Intermediate Hamiltonians for a spiked oscillator in two dimensions

In the continuum in two dimensions, H = −∇² + V(r) (ħ = 1, mass ½), with V(r) = r² + 10/√r. Bound the lowest level E with m = 0 and with |m| = 1, by splitting off a solvable harmonic Hamiltonian H₀ and projecting the rest on N functions. Errors, in brackets, are relative to the kinetic energy.

Bounds are rounded outwards (lower ones down, upper ones up). Errors come from the printed numbers.

Write H = H₀ + W with W > 0. By Cauchy–Schwarz, W ≥ Σ|i⟩(B⁻¹)ᵢⱼ⟨j| for any N functions, where Bᵢⱼ = ⟨i|1/W|j⟩. Bazley takes H₀'s lowest eigenstates, so the levels are bounded below by those of an N×N matrix, but capped at the first level of H₀ that is left out. Ritz's upper bound uses ⟨i|W|j⟩ in place of B⁻¹. Integrals and eigenvalues are enclosed in interval arithmetic, and errors are measured from the middle of a validated node count's interval. The tables give that matrix's lowest eigenvalue, the cap, and the resulting bounds.

For m = 0, 11.91616 < E < 11.91617, with a kinetic energy near 0.704, and the next level is between 15.2023 and 15.2024, with a kinetic energy near 2.40. The base potential r² leaves W = 10/√r. H₀'s levels begin 2, 6 and 10, and its first two reduced radial functions are √r e^(−r²/2) and (1 − r²)√r e^(−r²/2). In the first, ⟨1/W⟩ ≈ 0.0906402, whose inverse 11.0326 replaces ⟨W⟩ ≈ 12.2542. For N = 2, with normalized functions, B ≈ [[0.0906402477, −0.0226600619], [−0.0226600619, 0.118965325]] and B⁻¹ ≈ [[11.584258, 2.2065253], [2.2065253, 8.8261012]].
N | matrix's lowest | cap | lower | Ritz | lower, next level
1 | 13.033 | 6 | 6.00 (840%) | 14.26 (333%) | 6.00 (383%)
2 | 11.91295 | 10 | 10.00 (272%) | 11.9258 (1.4%) | 10.00 (217%)
3 | 11.91111 | 14 | 11.9111 (0.72%) | 11.9212 (0.72%) | 14.00 (50%)
4 | 11.91119 | 18 | 11.9111 (0.72%) | 11.9201 (0.56%) | 15.183 (0.81%)
6 | 11.91170 | 26 | 11.9117 (0.63%) | 11.9186 (0.35%) | 15.185 (0.72%)
The cap sets the lower bound on E at N = 1 and 2.

Lowering the base to r² − 6 makes W more nearly constant, but lowers the caps. In its lowest state, ⟨1/W⟩ ≈ 0.0576173, whose inverse 17.3559 replaces ⟨W⟩ ≈ 18.2542. For N = 2, with normalized functions, B ≈ [[0.057617282, −0.0092376468], [−0.0092376468, 0.067534764]] and B⁻¹ ≈ [[17.745056, 2.4272323], [2.4272323, 15.139194]].
N | matrix's lowest | cap | lower | Ritz | lower, next level
1 | 13.356 | 0 | 0.0 (1690%) | 14.26 (333%) | 0.0 (633%)
2 | 11.916781 | 4 | 4.00 (1120%) | 11.9258 (1.4%) | 4.0 (467%)
3 | 11.91304 | 8 | 8.00 (556%) | 11.9212 (0.72%) | 8.00 (300%)
4 | 11.91291 | 12 | 11.9129 (0.46%) | 11.9201 (0.56%) | 12.00 (133%)
6 | 11.91300 | 20 | 11.9130 (0.45%) | 11.9186 (0.35%) | 15.190 (0.51%)
The cap sets the lower bound on E at N = 1, 2 and 3.
The lowered base gives the better lower bound on E at N = 4 and 6.

For |m| = 1, 12.498375 < E < 12.498376, with a kinetic energy near 1.31, and the next level is between 15.98500 and 15.98501, with a kinetic energy near 3.22. With the base r², H₀'s levels begin 4, 8 and 12, and its first two reduced radial functions are r^(3/2) e^(−r²/2) and (1 − r²/2)r^(3/2) e^(−r²/2). In the first, ⟨1/W⟩ ≈ 0.1133003, whose inverse 8.82610 replaces ⟨W⟩ ≈ 9.19063. For N = 2, with normalized functions, B ≈ [[0.1133003, −0.02002885], [−0.02002885, 0.1310035]] and B⁻¹ ≈ [[9.07127, 1.38689], [1.38689, 7.84542]].
N | matrix's lowest | cap | lower | Ritz | lower, next level
1 | 12.826 | 8 | 8.00 (343%) | 13.20 (54%) | 8.00 (248%)
2 | 12.49686 | 12 | 12.00 (38%) | 12.5011 (0.21%) | 12.00 (124%)
3 | 12.49684 | 16 | 12.4968 (0.12%) | 12.5005 (0.16%) | 15.9800 (0.16%)
4 | 12.49710 | 20 | 12.4971 (0.097%) | 12.4995 (0.086%) | 15.9800 (0.16%)
6 | 12.497552 | 28 | 12.49755 (0.063%) | 12.49882 (0.034%) | 15.9816 (0.11%)
The cap sets the lower bound on E at N = 1 and 2.

Lowering the base to r² − 6 makes W more nearly constant, but lowers the caps. In its lowest state, ⟨1/W⟩ ≈ 0.0668549, whose inverse 14.9578 replaces ⟨W⟩ ≈ 15.1906. For N = 2, with normalized functions, B ≈ [[0.06685493, −0.007012719], [−0.007012719, 0.07205363]] and B⁻¹ ≈ [[15.11204, 1.470800], [1.470800, 14.02170]].
N | matrix's lowest | cap | lower | Ritz | lower, next level
1 | 12.958 | 2 | 2.0 (801%) | 13.20 (54%) | 2.0 (434%)
2 | 12.498106 | 6 | 6.00 (496%) | 12.5011 (0.21%) | 6.00 (310%)
3 | 12.497941 | 10 | 10.00 (191%) | 12.5005 (0.16%) | 10.00 (186%)
4 | 12.497819 | 14 | 12.49781 (0.043%) | 12.4995 (0.086%) | 14.00 (62%)
6 | 12.497916 | 22 | 12.49791 (0.036%) | 12.49882 (0.034%) | 15.9832 (0.056%)
The cap sets the lower bound on E at N = 1, 2 and 3.
The lowered base gives the better lower bound on E at N = 4 and 6.